Casimir inequalities for a spin-(½, 1, ½, 1, 1) Heisenberg branched chain with five sites and one pendant spin per cell

Each cell n ∈ ℤ has spins aₙ, bₙ, cₙ, dₙ and fₙ of lengths ½, 1, ½, 1 and 1 (ħ = 1), and

H = Σₙ [aₙ·bₙ + aₙ·cₙ + cₙ·aₙ₊₁ + bₙ·dₙ + dₙ·fₙ].

Bound the ground-state energy per cell, e, in exact rationals by adding angular momenta.

Bounds and percentage ranges are rounded outwards (lower ends down, upper ends up), but a fraction's decimal after ≈ is rounded to the nearest. The gap and percentages come from the printed bounds.

Averaged over n, let x = ⟨aₙ·bₙ⟩, y = ⟨aₙ·cₙ + cₙ·aₙ₊₁⟩/2, z = ⟨bₙ·dₙ⟩ and u = ⟨dₙ·fₙ⟩, so that e = x + 2y + z + u. A block here is two groups of spins, with one coupling inside each and one between them. The pairs in a group of total length A add up to [A(A + 1) − Σs(s + 1)]/2, and groups of lengths A ≥ B have a scalar product in [−B(A + 1), AB]. A block's lowest level, averaged over its images under the lattice's symmetries, is a linear inequality on the means, and a linear program combines these.

Single bonds give x ≥ −1, y ≥ −3/4, z ≥ −2 and u ≥ −2, so e ≥ −1 − 3/2 − 2 − 2 = −13/2 = −6.5.

Blocks of three spins:
- a₁·(b₁ + c₁) ≥ −½×(3/2 + 1), so x + y ≥ −5/4 (the last optimum had −7/4).
- c₁·(a₁ + a₂) ≥ −½×(1 + 1), so y ≥ −1/2 (was −3/4).
- d₁·(b₁ + f₁) ≥ −1×(2 + 1), so z + u ≥ −3 (was −4).
Then e = (x + y) + y + (z + u) ≥ −5/4 − 1/2 − 3 = −19/4 = −4.75. An optimal point is x = −3/4, y = −1/2, z = −7/4, u = −5/4.

Blocks of four spins:
- a₂·(c₁ + b₂ + c₂) ≥ −½×(2 + 1), so x + 2y ≥ −3/2 (was −7/4).
Then e = (x + 2y) + (z + u) ≥ −3/2 − 3 = −9/2 = −4.5. An optimal point is x = −1/2, y = −1/2, z = −2, u = −1. Such blocks of five or six gain nothing in x, y, z and u alone.

All two-group blocks of up to six among seven consecutive spins (ordered a₁, b₁, c₁, d₁, f₁, a₂, …), with 25 unknowns, stay at −9/2.

From above, take products of blocks in which two groups at full length are coupled to their least total spin. The projection theorem gives the moments, and a bond between blocks has their product. Periods of 1 and 2 cells were searched.
- Single spins, repeated every cell: point a₁, d₁ up and b₁, c₁, f₁ down. Then x = −1/2, y = −1/4, z = −1 and u = −1, so e ≤ −3.
- Pairs, repeated every cell: couple b₁ with a₁ to total spin ½, pointing up, so that ⟨a₁·b₁⟩ = −1, ⟨bᶻ₁⟩ = 2/3 and ⟨aᶻ₁⟩ = −1/6; couple d₁ with f₁ to a singlet, so that ⟨d₁·f₁⟩ = −2; point c₁ up. Then x = −1, y = −1/12, z = 0 and u = −2, so e ≤ −19/6 ≈ −3.1667.
- Up to five spins, repeated every two cells: couple b₁ + f₁ (spin 2) with a₁ + d₁ (spin 3/2) to total spin ½, pointing up, so that, for example, ⟨a₁·b₁⟩ = −3/4, ⟨b₁·d₁⟩ = −3/2, ⟨bᶻ₁⟩ = 1/2, ⟨aᶻ₁⟩ = −1/6 and ⟨dᶻ₁⟩ = −1/3; couple c₁ + c₂ (spin 1) with a₂ to total spin ½, pointing up, so that, for example, ⟨c₁·a₂⟩ = −1/2, ⟨cᶻ₁⟩ = 1/3 and ⟨aᶻ₂⟩ = −1/6; couple b₂ + f₂ (spin 2) with d₂ to total spin 1, pointing up, so that, for example, ⟨b₂·d₂⟩ = −3/2, ⟨bᶻ₂⟩ = 3/4 and ⟨dᶻ₂⟩ = −1/2. Then x = (−3/4 − 1/8)/2 = −7/16, y = (−2×1/18 − 2×1/2)/4 = −5/18, z = −3/2 and u = −3/2, so e ≤ −575/144 ≈ −3.9931.

Numerically, locally translation-invariant density matrices on 9 spins certify e ≥ −4.395 (3 s for the best cluster tried), and a matrix-product state of bond dimension 32 certifies e ≤ −4.367 (1 s). The gap between the rational bounds −9/2 and −575/144 is 0.507, about 12% of |e| ≈ 4.367. By the numerical bounds, the rational lower bound's own error is 20 to 27% of that gap.

The matrix-product state has x = −0.708, y = −0.349, z = −1.396 and u = −1.566 (uncertified). Its excess over −9/2 is the sum of each inequality's slack times its multiplier:

inequality | slack | multiplier | product
x + 2y ≥ −3/2 | 0.094 | 1 | 0.094
z + u ≥ −3 | 0.038 | 1 | 0.038

These products, from the rounded means, add up to 0.132.

With coupling J on the u bonds, e = x + 2y + z + Ju. The inequalities above give:

J | optimal x, y, z, u | e ≥
0 to 1 | −1/2, −1/2, −2, −1 | −7/2 − J
1 to 4 | −1, −1/4, −1, −2 | −5/2 − 2J